¹¹⁰Sn in the d5/2–g7/2–s1/2–d3/2–h11/2 shell model with a contact force

¹¹⁰Sn is modelled as ten neutrons outside an inert ¹⁰⁰Sn core, in the finite basis of the orbits 1d5/2, 0g7/2, 2s1/2, 1d3/2 and 0h11/2 at ε = 0, 0.2, 2.4, 2.6 and 3 MeV. They interact only through the contact force −C b³ δ(r₁ − r₂), for oscillator orbitals of length b, with C = 60 MeV. Bound the ground-state energy E, the lowest of 3,705,316 levels.

Bounds are rounded outwards (lower ones down, upper ones up). Gaps come from the printed numbers, and each set of other percentages is rounded to sum to 100%, counting any unlisted rest.

Some diagonal elements of the interaction V, in MeV:
d5/2–d5/2, J = 0, 2, 4: −2.10, −0.48, −0.20
d5/2–g7/2, J = 1…6: 0, −0.07, 0, −0.16, 0, −0.44
d5/2–s1/2, J = 2, 3: −0.54, 0
g7/2–g7/2, J = 0, 2, 4, 6: −2.30, −0.55, −0.27, −0.13
g7/2–s1/2, J = 3, 4: 0, −0.25
s1/2–s1/2, J = 0: −1.92
Between J = 0 pairs in d5/2, g7/2, s1/2, d3/2, h11/2, V ≈ [−2.10, −1.09, −0.78, −1.71, −1.26; −1.09, −2.30, −0.55, −0.89, −2.43; −0.78, −0.55, −1.92, −0.64, −0.64; −1.71, −0.89, −0.64, −1.40, −1.03; −1.26, −2.43, −0.64, −1.03, −2.84].

Average over all determinants of (d5/2)⁶ (g7/2)⁴. Pair counts times means of the unrounded V are 15·(−0.420) for d5/2–d5/2, 24·(−0.157) for d5/2–g7/2 and 6·(−0.328) for g7/2–g7/2. With Σε = 0.8, this centroid gives E ≤ −11.23.

H is the sum over 45 pairs of V + (ε₁ + ε₂)/9, whose lowest eigenvalues are at least −6.527 (J = 0⁺), −2.059 (J = 2⁺), −1.856 (J = 0⁺) and −1.092 (J = 4⁺). So E ≥ 45·(−6.527) ≥ −293.72. By Yang's bound one pair state holds at most 10·24/(2·32) = 15/4 pairs, so filling the multiplets gives E ≥ (15/4)·(−6.527) + (75/4)·(−2.059) + (15/4)·(−1.856) + (75/4)·(−1.092) ≥ −90.52.

Minimizing ⟨H⟩ over two-body density matrices that obey necessary conditions gives a lower bound. Coupled to good angular momentum, the matrix has 160 entries. D, Q and G require ⟨O†O⟩ ≥ 0 for O = aa, a†a† and a†a, and T1 and T2 require ⟨O†O + OO†⟩ ≥ 0 for a†a†a† and a†a†a, in blocks labelled by the rank and parity of O. Where a row's optimum clearly violates a block not yet imposed, one is named.
conditions | blocks, largest size | E ≥ | gap | violated eigenvalue | time
D | 17, 9 | −293.705 | 2402% | G(1⁺): −2.9 | 50 ms
DQ | 34, 9 | −293.705 | 2402% | G(1⁺): −2.9 | 0.1 s
DG | 37, 14 | −22.942 | 3.7% | T2(5/2⁺): −0.18 | 0.2 s
DQG | 54, 14 | −22.942 | 3.7% | T2(5/2⁺): −0.18 | 0.2 s
+T1 | 81, 37 | −22.940 | 3.7% | T2(7/2⁺): −0.12 | 1 s
+T2 | 112, 118 | −22.584 | 0.55% | – | 15 s
From above, Hartree–Fock (0.2 s) gives −12.129 and seniority 0 (71 states, 0.1 s) gives −22.522. So −22.584 ≤ E ≤ −22.522 MeV, with the lower bound from the +T2 row, whose own certificate isn't printed. Gaps to that upper bound are shares of 11.292 MeV, the trial state's gain below the centroid, and include that state's own error.

In the trial state, the DQG certificate's squares make up its gap of 0.420 MeV (D 60%, G 40%). Of its 20 G blocks, these matter most. Listed, from unrounded values, are the lowest eigenvalue at the DQ optimum, the MeV lost if the block is dropped, its squares' value in the trial state, and the main transitions in its leading square.
block | eigenvalue | loss | value | transitions
(1⁺) | −2.93 | 15 | 0.02 | 47% h11/2→h11/2, 27% d5/2→d5/2, 12% d3/2→d5/2
(3⁺) | −2.93 | 3.9 | 0.02 | 47% h11/2→h11/2, 24% d5/2→d5/2, 6% s1/2→d5/2
(5⁺) | −2.93 | 1.2 | 0.004 | 62% h11/2→h11/2, 18% d5/2→d5/2, 11% g7/2→d5/2
(2⁻) | −2.44 | 0.11 | 0.02 | 82% h11/2→g7/2, 18% g7/2→h11/2
(3⁻) | −2.45 | 0.087 | 0.03 | 51% h11/2→d5/2, 33% h11/2→g7/2, 10% d5/2→h11/2
(4⁻) | −2.45 | 0.036 | 0.005 | 34% h11/2→g7/2, 28% h11/2→d3/2, 20% d3/2→h11/2
(2⁺) | −2.92 | 0.033 | 0.01 | 33% s1/2→d5/2, 29% d3/2→d5/2, 9% d5/2→d3/2
(6⁻) | −2.45 | 0.026 | 0.01 | 25% h11/2→s1/2, 22% h11/2→g7/2, 18% s1/2→h11/2

The orbits' occupations (uncertified), and the number of pairs in the fullest J = 0 state, with I the total spin:
optimum | d5/2 | g7/2 | s1/2 | d3/2 | h11/2 | pairs | ⟨I²⟩
DQ | 2.20 | 2.91 | 0.58 | 1.24 | 3.08 | 45.00 | −1441.1
DQG | 3.54 | 4.12 | 0.31 | 0.71 | 1.32 | 3.16 | 0.0
+T1 | 3.55 | 4.11 | 0.31 | 0.72 | 1.32 | 3.16 | 0.0
+T2 | 3.46 | 4.09 | 0.32 | 0.72 | 1.41 | 3.21 | 0.1
Hartree–Fock | 5.97 | 3.97 | 0.01 | 0.05 | 0 | 0.99 | 12.3
seniority 0 | 3.43 | 4.07 | 0.32 | 0.74 | 1.43 | 3.23 | 0

With ⟨H⟩ ≤ −22.52 added, the last rung proves that the lowest state has, on average, 3.10 to 3.83 nucleons in d5/2, 3.71 to 4.47 in g7/2, 0.18 to 0.48 in s1/2, 0.53 to 0.94 in d3/2 and 1.12 to 1.71 in h11/2. So d5/2 holds at least 2.17 fewer than the 6 of simple filling.